Completing the square for H₅⁴⁺ as a trigonal bipyramid

Nuclei 1–3 (charge 1) are at height z = 0, 0.9 from the z axis, at azimuths 0°, 120° and 240°; nucleus 4 (charge 1) is at (0,0,1.5); nucleus 5 (charge 1) is at (0,0,−1.5). They are held fixed. An electron in ℝ³, at distances r₁, …, r₅ from them, has H = −½Δ − 1/r₁ − … − 1/r₅ in atomic units. We bound its ground energy E from below by an inequality that holds point by point.

Bounds are rounded outwards (lower ones down, upper ones up). Gaps, and the percentages of them closed, come from the printed numbers.

For any real vector field F, ‖∇ψ + Fψ‖² ≥ 0 shows that E is at least the infimum of W = V + ½div F − ½|F|², V being H's potential. With unit vectors uᵢ pointing away from the nuclei, div uᵢ = 2/rᵢ. So F = u₁ + u₂ + u₃ + u₄ + u₅ cancels V exactly, but reaches |F| = 5 far away and proves only E ≥ −12.5.

The point group D₃h makes the sites within {1–3} and {4,5} equivalent. The distances are
site | to 1 | to 2 | to 3 | to 4 | to 5
1 | 0 | 1.56 | 1.56 | 1.75 | 1.75
4 | 1.75 | 1.75 | 1.75 | 0 | 3

Keep those cusps but let F = Σ fᵢuᵢ weaken with tᵢ = rᵢ/(rᵢ + 1.5). Then V + ½div F = Σ [(fᵢ − Zᵢ)/rᵢ + ½uᵢ·∇fᵢ], Zᵢ being the charges. Tuning the coefficients, and then searching among round ones nearby, gives
f₁ = 1 − 2.1t₁ − 1.2t₁² + 1.4t₁(t₂+t₃) + 1.1t₁(t₄+t₅),
f₄ = 1 − 1.2t₄ − 2.8t₄² − 0.2t₄(t₁+t₂+t₃) + 0.8t₄t₅,
and the others by symmetry. Far away every t is 1, so Σ fᵢ = 3×2.7 + 2×(−2.8) = 2.5 and W = −3.125. At some nearer points, in floating point, with W from the two rounded columns before it:
point | all tᵢ | all fᵢ | V + ½div F | ½F² | W
centroid | 0.38 0.38 0.38 0.50 0.50 | 0.85 0.85 0.85 −0.21 −0.21 | −3.358 | 0.000 | −3.358
midway 1–2 | 0.34 0.34 0.47 0.51 0.51 | 0.92 0.92 0.72 −0.25 −0.25 | −3.111 | 0.166 | −3.277
midway 1–4 | 0.37 0.48 0.48 0.37 0.60 | 0.96 0.80 0.80 0.26 −0.73 | −2.846 | 0.401 | −3.247
1.5 beyond 1, seen from the centroid | 0.50 0.66 0.66 0.65 0.65 | 1.30 1.11 1.11 −0.88 −0.88 | −1.098 | 1.915 | −3.013
1.5 beyond 4, seen from the centroid | 0.68 0.68 0.68 0.50 0.75 | 1.24 1.24 1.24 −0.20 −1.48 | −1.169 | 1.776 | −2.945
At a nucleus W stays finite, but can depend on the direction of approach: −2.98 ± 0.29 at 1 and −3.11 ± 0.07 at 4. The lowest value that a search finds is −3.372, at the distances 2.0, 1.1, 1.1, 1.4, 2.2 from the nuclei. Points prove nothing between them, so interval arithmetic covers space, up to symmetry, with about 40000 boxes, and proves W ≥ −3.38 in all of them and beyond. Hence E ≥ −3.38.

W is concave in the coefficients, so tuning them is a convex problem. The proved floors below come from unrounded coefficients, tuned with a penalty on their size and a margin far away to spare boxes; the last column is the optimum without those, on sample points and uncertified. If ten million boxes give no proof, the penalty is raised, and the table counts only the last try. Gaps are measured from the top of −3.26890 ≤ E ≤ −3.26817, which 20 Sturmian shells give in 2.4 s.
terms in fᵢ | coefficients | E ≥ | gap/(−E) | boxes | time | optimum
tᵢ | 2 | −5.03 | 54% | 1000 | 0.3 s | −5.01
up to tᵢ² | 4 | −4.59 | 40% | 30000 | 0.2 s | −4.55
up to tᵢ⁴ | 8 | −3.68 | 13% | 20000 | 0.4 s | −3.66
up to tᵢ², tᵢtⱼ | 8 | −3.36 | 2.8% | 200000 | 1.0 s | −3.354
up to tᵢ³, tᵢtⱼ | 10 | −3.332 | 2.0% | 400000 | 2.1 s | −3.330
up to tᵢ⁴, tᵢtⱼ, tᵢ²tⱼ, tᵢtⱼ² | 20 | −3.295 | 0.82% | 2000000 | 9.1 s | −3.283

From the optimum −4.55, two more powers of tᵢ close 69% of the gap, and the products tᵢtⱼ instead close 93%. Leaving out one product and its symmetric partners lowers the optimum −3.354 to −3.374 for t₁t₂ (1.56 apart), but widens the fourth row's optimal gap by under a fifth for t₁t₄ (1.75 apart) or t₄t₅ (3 apart).